Barta's bound for the XY model on a polyhedron of 8 triangles and 6 quadrilaterals

For 12 spins 1/2, H = Σ (−SᵢˣSⱼˣ − SᵢʸSⱼʸ) over 24 bonds: the path 1–2–…–12, 1–3, 1–6, 2–5, 4–6, 4–8, 4–9, 5–7, 5–8, 6–9, 7–9, 7–11, 8–12, 10–12. Bound the lowest energy E with total Sᶻ = 0, and the step from E to the lowest energy with Sᶻ = 1.

Bounds are rounded outwards (lower ones down, upper ones up) unless marked “about”. Errors and the step's range come from the printed bounds.

Every exchange element is −1/2, though the graph has odd loops, so E ≥ min Hψ/ψ for any ψ > 0 on the 924 configurations with 6 spins down. If a counts antiparallel bonds, ψ = 1 has Hψ/ψ = −0.5a. As a is at most 18 and averages 24×2×6×6/(12×11) = 144/11, −9 ≤ E ≤ −6.545.

Take ψ = tᵃ with t = 1.1. Exchanging an antiparallel bond's spins adds −½t^(the change in a) to the diagonal energy. The worst configuration at each a:
a | configurations | down spins of the worst | Hψ/ψ
18 | 18 | {1,2,4,7,8,10} | −½(2 + 10t⁻² + 6t⁻⁴) ≥ −7.182
16 | 138 | {1,3,5,7,8,10} | −½(10 + 6t⁻²) ≥ −7.480
14 | 342 | {1,2,7,8,9,10} | −½(t⁴ + 2t² + 11) ≥ −7.443
12 | 272 | {1,2,6,7,9,10} | −½(3t⁴ + 4t² + 5) ≥ −7.117
10 | 144 | {1,3,4,6,9,10} | −½(6t⁴ + 4t²) ≥ −6.813
8 | 6 | {1,2,3,5,6,7} | −½(2t⁴ + 6t²) ≥ −5.095
6 | 4 | {4…9} | −½(6t⁶) ≥ −5.315
So E ≥ −7.480. Raising t worsens the row a = 14, and lowering it a = 16. Numerically, those values of a hold 45% and 28% of the true state's weight.

For comparison, a star of d bonds with Sᶻ = m has its lowest level at −Δ/4 − ½√((d+1)²/4 + (Δ² − 1)m²) if |m| ≤ (d − 1)/2, where Δ = 0 is the zz coupling. Its polarized states, at Δd/4, lie higher. H is half the sum of the stars of 3 and 5 bonds around every site, with the minima −4/4 and −6/4, so E ≥ ½(−6×1 − 6×1.5) = −7.5.

The eigenvector certifies −6.89641 ≤ E ≤ −6.89640. Barta's and Rayleigh's bounds, each optimized, with parameters counted after symmetry and errors relative to that upper end:
  tᵃ (1 parameter): −7.462 (8.2%) and −6.825 (1.0%)
  a factor per bond (4 parameters): −7.264 (5.3%) and −6.876 (0.30%)
  + pairs at distance 2 (7 parameters): −7.004 (1.6%) and −6.8953 (0.016%)
  + all pairs (8 parameters): −7.003 (1.5%) and −6.8953 (0.016%)
Rayleigh's best t is about 1.138, and at its unrounded value Barta's bound is about −7.6.

With 5 spins down, such functions give [−6.836, −6.7146]. So by them alone the step lies between −6.836 + 6.8953 = 0.0593 and −6.7146 + 7.003 = 0.2884. That sector's eigenvector certifies [−6.71703, −6.71702], and the two eigenvectors narrow the difference to [0.17937, 0.17939].